The equation of state of the two-orbital Kanamori model on the honeycomb lattice

Spin-½ electrons move on an infinite two-dimensional lattice with sites A and B in each cell. Each site i also has a second orbital, labelled i′. Each cell's bonds, with the far end's cell offset in brackets, are A–B, B–A(1,0), B–A(0,1). Each site has three bonds.

  H = Σ_bonds [−t T_ij − t′ T_i′j′] + Σ_sites [U d_i + U₂ d_i′ + U′ n_i n_i′ − J_H(2 S_i·S_i′ + (1/2) n_i n_i′ − P_ii′)],

with T_ij = Σ_σ (c†_iσ c_jσ + h.c.), n_i = n_i↑ + n_i↓, d_i = n_i↑ n_i↓, S_i the spin at i and P_ij = c†_i↑ c†_i↓ c_j↓ c_j↑ + h.c. Here t = 1, t′ = 0.5, U = 8, U₂ = 8, U′ = 6.4 and J_H = 0.8. Let e(n) be the ground-state energy per site at n electrons per site. What do bounds on it prove about the chemical potential, the charge gap at n = 3/2 and phase separation?

Bounds are rounded outwards (lower ones down, upper ones up), and the lines' intercepts down; a tiny safety margin can shift even round values. Percentages come from the printed numbers.

Lower bounds come from Anderson's argument. In a symmetry-averaged state equivalent terms have equal means, so one cell of H − μ Σ (n_i + n_i′) has the same mean as any cluster operator h with the same total coefficient for each type of term. That mean is at least the lowest level of h over all particle numbers. All sites are equivalent. The coefficients are optimized on the sites A00 B00, and then on A00 B00 A01 A10, there with T_ij and S_i·S_j allowed on further pairs, in 8 s a point. Sites are named by position, so B10 is site B of cell (1,0). Upper bounds are from mean-field states or strips in matrix-product states of bond dimension up to 64. The gap between the two is given relative to the energy that the upper bound gains over uncorrelated sites, filled at random so as to minimize just the on-site terms.

At n = 3/2, with sites numbered from 1 as listed, the coefficients on two sites, at μ = 3.85, round to
  h = −3 T_12 − 1.5 T_1′2′ + 1.6(P_11′ + P_22′)/2 − 3.2(S_1·S_1′ + S_2·S_2′)/2 + 16(d_1 + d_2)/2 + 16(d_1′ + d_2′)/2 + 12(n_1 n_1′ + n_2 n_2′)/2 − 7.7(n_1 + n_2)/2 − 7.7(n_1′ + n_2′)/2.
With 0, 1, 2, … electrons the lowest levels are about 0.00, −6.85, −10.928, −10.941, −8.08, 1.36, 13.67, 30.05, 49.20. The proved minimum gives e ≥ [−10.9412 + 3.85 × 3]/2 ≥ 0.304.

The table's other lower bounds, including all those on 4 sites, come from separate certificates that are not shown. Unless stated otherwise, what follows uses the better lower bound in each row. Each certificate holds at every density, as a line of slope μ below e(n).
n | lower bound, 2 sites | lower bound, 4 sites | upper bound | uncorrelated sites | gap | the better bound's line
1/4 | −0.751 | −0.751 | −0.546 | 0 | 38% | −0.001 − 3n
1/2 | −1.501 | −1.233 | −0.788 | 0 | 56% | −1.218 − 0.03n
1 | −1.615 | −0.817 | −0.363 | 0 | 125% | −3.389 + 2.572n
3/2 | 0.304 | 1.393 | 2.012 | 2.800 | 79% | −7.139 + 5.688n
2 | 3.660 | 4.971 | 5.184 | 5.600 | 51% | −14.991 + 9.981n
5/2 | 10.304 | 11.393 | 12.012 | 12.800 | 79% | −24.277 + 14.268n
3 | 18.385 | 19.183 | 19.618 | 20.000 | 114% | −32.351 + 17.178n
13/4 | 23.442 | 23.830 | 24.262 | 25.000 | 59% | −39.805 + 19.58n
7/2 | 28.499 | 28.767 | 29.209 | 30.000 | 56% | −44.94 + 21.059n
Exactly, e(0) = 0 and e(4) = 40.

Since e is convex, its slopes on either side of n lie between those of any chords to a lower and a higher density. The best chords give:
  n = 1/4: μ ≥ (−0.751 − 0)/0.25 ≥ −3.01 and μ ≤ (−0.788 + 0.751)/0.25 ≤ −0.14
  n = 1/2: μ ≥ (−1.233 − 0)/0.5 ≥ −2.47 and μ ≤ (−0.363 + 1.233)/0.5 ≤ 1.74
  n = 1: μ ≥ (−0.817 + 0.788)/0.5 ≥ −0.06 and μ ≤ (2.012 + 0.817)/0.5 ≤ 5.66
  n = 3/2: μ ≥ (1.393 + 0.363)/0.5 ≥ 3.51 and μ ≤ (5.184 − 1.393)/0.5 ≤ 7.59
  n = 2: μ ≥ (4.971 − 2.012)/0.5 ≥ 5.91 and μ ≤ (12.012 − 4.971)/0.5 ≤ 14.09
  n = 5/2: μ ≥ (11.393 − 5.184)/0.5 ≥ 12.41 and μ ≤ (19.618 − 11.393)/0.5 ≤ 16.45
  n = 3: μ ≥ (19.183 − 12.012)/0.5 ≥ 14.34 and μ ≤ (29.209 − 19.183)/0.5 ≤ 20.06
  n = 13/4: μ ≥ (23.830 − 19.618)/0.25 ≥ 16.84 and μ ≤ (29.209 − 23.830)/0.25 ≤ 21.52
  n = 7/2: μ ≥ (28.767 − 19.618)/0.5 ≥ 18.29 and μ ≤ (40 − 28.767)/0.5 ≤ 22.47
The charge gap at n = 3/2, the jump of the slope, is at most 7.59 − 3.51 = 4.08. Chords cannot show that it is positive.

If two densities coexist, e is linear between them. That rules out these pairs, and any that enclose them:
  1/4 and 1: mixed with weights 2/3 and 1/3, they have energy at least −0.773, but e(1/2) ≤ −0.788;
  1/2 and 3/2: mixed with weights 1/2 and 1/2, they have energy at least 0.080, but e(1) ≤ −0.363;
  1 and 2: mixed with weights 1/2 and 1/2, they have energy at least 2.077, but e(3/2) ≤ 2.012;
  3/2 and 5/2: mixed with weights 1/2 and 1/2, they have energy at least 6.393, but e(2) ≤ 5.184;
  2 and 3: mixed with weights 1/2 and 1/2, they have energy at least 12.077, but e(5/2) ≤ 12.012;
  5/2 and 13/4: mixed with weights 1/3 and 2/3, they have energy at least 19.684, but e(3) ≤ 19.618;
  13/4 and 4: mixed with weights 2/3 and 1/3, they have energy at least 29.220, but e(7/2) ≤ 29.209.

At a given μ the density minimizes e − μn. A line a + sn and a trial value Φ of e − μn then require a + (s − μ)n ≤ Φ.
  At μ = 2 the state with n = 1 reaches −2.363, so n ≥ (−2.363 + 1.218)/(−0.03 − 2) ≥ 0.56 and n ≤ (−2.363 + 7.139)/(5.688 − 2) ≤ 1.30.
  At μ = 6.5 the state with n = 2 reaches −7.816, so n ≥ (−7.816 + 3.389)/(2.572 − 6.5) ≥ 1.12 and n ≤ (−7.816 + 14.991)/(9.981 − 6.5) ≤ 2.07.
  At μ = 11.5 the state with n = 2 reaches −17.816, so n ≥ (−17.816 + 14.991)/(9.981 − 11.5) ≥ 1.85 and n ≤ (−17.816 + 24.277)/(14.268 − 11.5) ≤ 2.34.
  At μ = 16 the state with n = 3 reaches −28.382, so n ≥ (−28.382 + 24.277)/(14.268 − 16) ≥ 2.37 and n ≤ (−28.382 + 39.805)/(19.58 − 16) ≤ 3.20.